Error bounds on the dipole moment μ_z of triplet AlC⁺

AlC⁺ has a bond of 1.97 Å, with z pointing from Al to C. Ĥ is the Coulomb Hamiltonian of 6 electrons (12 more are frozen) in 8 orbitals: 5σ² 6σ² 2π² of Hartree–Fock (ROHF) in cc-pVTZ, and the 4 virtual combinations closest to the STO-3G space. Its rounded integrals define a finite-basis problem, not the continuum one. Energies are in mEh, with totals counted from E(ROHF) = −279.337 Eh. The spin-averaged Fock levels are 5σ −1013 (82% on C), 6σ −619 (75% on Al), 2π −388 (94% on C), 7σ −200 (59% on C), 3π 7 (94% on Al) and 8σ 276 (65% on Al). Percentages are uncertified weights of orbitals on atoms and, below, of vectors in excitations i → a of the ROHF determinant (only the largest are listed).

ψ is the lowest of 384 ³A₂ states (in C₂v), and A is the dipole moment μ_z, Σqz over all charges q, about the centre of nuclear charge (in D). Operators are projected on these states. Atomic orbitals are the valence STO-3G functions, projected on the active orbitals and Löwdin-orthogonalized. Enclose ⟨A⟩ in ψ from the means E, a and standard deviations σ, Δ of Ĥ, A in trial states φ: configuration interaction truncated by excitation rank. A sharp floor under the second level may be used. Bounds are rounded outwards. Widths are taken from the printed bounds; other table entries, intermediate steps and diagnostics use unrounded values.

As an exception, ratios quoted in the text come from the printed numbers. Bounds on sin θ are rounded up, and the worst-case cos θ down.

The one-electron matrix of A has the rounded eigenvalues −8.66, −6.17 (×2), −4.55, 0.45, 2.89 (×2), 6.34, and the frozen electrons add 16.93. Filling the unrounded ones from either end with 4 up spins and 2 down spins gives A₋ = −23.5 ≤ A ≤ A₊ = 38.8. Shell by shell, ROHF gives 16.931 (frozen electrons) − 2×5.036 (5σ) + 2×1.149 (6σ) − 2×5.795 (2π) ≈ −2.43. The determinant's Δ² = 2×5.07² (6σ → 7σ) + 2×1.80² (2π → 3π) + 2×1.15² (5σ → 7σ) + … ≈ 7.81², and its σ² = 228² is 19% 6σ² → 7σ², 18% 6σ² → 3π² and 11% 5σ² → 7σ². The second ³A₂ level (82% 6σ → 7σ), rounded down, is β = 64. A verified Cholesky factorization of Ĥ − β plus a rank-one term proves that only ψ lies below it (this step needs the whole matrix, and is not timed below).

Write ψ = φ cos θ + χ sin θ, with χ ⊥ φ. Any admixture of levels above β adds to the spread of φ's energy, so (Temple, Eckart) tan θ ≤ σ/(β − E), which for CISD is 66.83/(64 + 72.0): at worst, sin θ = 0.4411 and cos θ = 0.8974. If B ⪰ 0 has mean b in φ, Cauchy–Schwarz gives ⟨B⟩ ≥ ⟨ψ|B|φ⟩²/b ≥ (b cos θ − Δ sin θ)²/b for a positive bracket (Weinhold). Here a = −2.74 and Δ = 6.178. For B = A + 23.5 the bracket is 20.76×0.8974 − 6.178×0.4411 = 15.90, so ⟨A⟩ ≥ −23.5 + 15.90²/20.76 ≈ −11.4. For B = 38.8 − A the bracket is 41.54×0.8974 − 6.178×0.4411 = 34.55, so ⟨A⟩ ≤ 38.8 − 34.55²/41.54 ≈ 10.1.

The same steps for each trial state, with the milliseconds taken to find it, give:
φ | dimension | ms | E | σ | a | Δ | sin θ ≤ | lower | upper
ROHF | 1 | <0.1 | 0.0 | 228 | −2.43 | 7.81 | 0.963 | A₋ | 38.5
CIS | 15 | 0.2 | −6.4 | 224 | −2.48 | 7.83 | 0.954 | A₋ | 38.3
CISD | 85 | 0.4 | −72.0 | 66.8 | −2.74 | 6.18 | 0.442 | −11.4 | 10.1
CISDT | 227 | 3 | −73.9 | 43.8 | −2.73 | 6.07 | 0.303 | −8.0 | 4.5
CISDTQ | 349 | 6 | −75.0 | 4.25 | −2.71 | 6.04 | 0.0306 | −3.11 | −2.30
CISDTQ5 | 383 | 7 | −75.0 | 1.06 | −2.71 | 6.04 | 0.00761 | −2.81 | −2.61

The ROHF value, −2.433, is first excluded by CISDTQ5, and that proves that correlation in this space lowers ⟨A⟩ by 0.17 to 0.38 D. ⟨A⟩ is negative, as CISDTQ is the first to prove. The width at CISDTQ5 is 71% of 0.280, the distance from ROHF's −2.433 to the uncertified true −2.713.

Diagonalization (uncertified) gives E₀ = −74.99 and ⟨A⟩ = −2.713, and locates the slack. For some of the trial states, the table compares the bound on sin θ that an exact E₀ would allow with the true value, and then shows what the error χ is made of and how much it changes ⟨A⟩:
φ | E − E₀ | Eckart's √((E − E₀)/(β − E₀)) | true sin θ | χ | unsigned cosine of χ and (A − a)φ | linear term, sin 2θ ⟨χ, Aφ⟩ | ⟨A⟩ − a
CISD | 3.0 | 0.15 | 0.052 | 64% triples | 0.037 | 0.024 | 0.030
CISDT | 1.1 | 0.088 | 0.026 | 93% quadruples | 0.042 | 0.013 | 0.015
CISDTQ | 0.0063 | 0.0068 | 0.0016 | 90% 5-fold excitations | 0.031 | −0.00061 | −0.00058
CISDTQ5 | 0.00034 | 0.0016 | 0.00032 | 97% 6-fold excitations | 0.0084 | 3.3×10⁻⁵ | 3.4×10⁻⁵

At CISDT, the bound on sin θ is 12 times the truth: it allows for an error only 139 above E₀, while the root-mean-square excitation is 1690. For CISDT, (A − a)φ is 88% singles and χ mainly quadruples, and taking the two as parallel overstates the linear term 24-fold.

With CISDTQ5's sin θ ≤ 0.00761, other observables are bounded too:
observable | range | ROHF | a | Δ | lower | upper
Al–C midpoint density, the density of all electrons halfway between those nuclei (in a₀⁻³) | [0.002, 0.126] | 0.0662 | 0.0754 | 0.0420 | 0.0747 | 0.0761
spin population of Al, n↑ − n↓ on that atom for the largest S_z | [−2, 4] | 0.119 | 0.019 | 0.637 | 0.009 | 0.029

Varying Al–C, with new orbitals, CISDTQ5 gives:
Al–C | β − E | σ | sin θ ≤ | range | a | Δ | lower | upper
1.70 Å | 121 | 1.51 | 0.0126 | [−20.6, 34.5] | −2.66 | 5.64 | −2.81 | −2.51
1.97 Å | 139 | 1.06 | 0.00761 | [−23.5, 38.8] | −2.71 | 6.04 | −2.81 | −2.61
2.30 Å | 175 | 0.464 | 0.00266 | [−27.2, 44.3] | −2.657 | 6.07 | −2.690 | −2.624
2.70 Å | 227 | 0.151 | 0.000663 | [−31.8, 51.2] | −3.199 | 5.59 | −3.207 | −3.191
3.20 Å | 258 | 0.0355 | 0.000138 | [−37.5, 60] | −4.2423 | 5.13 | −4.2437 | −4.2408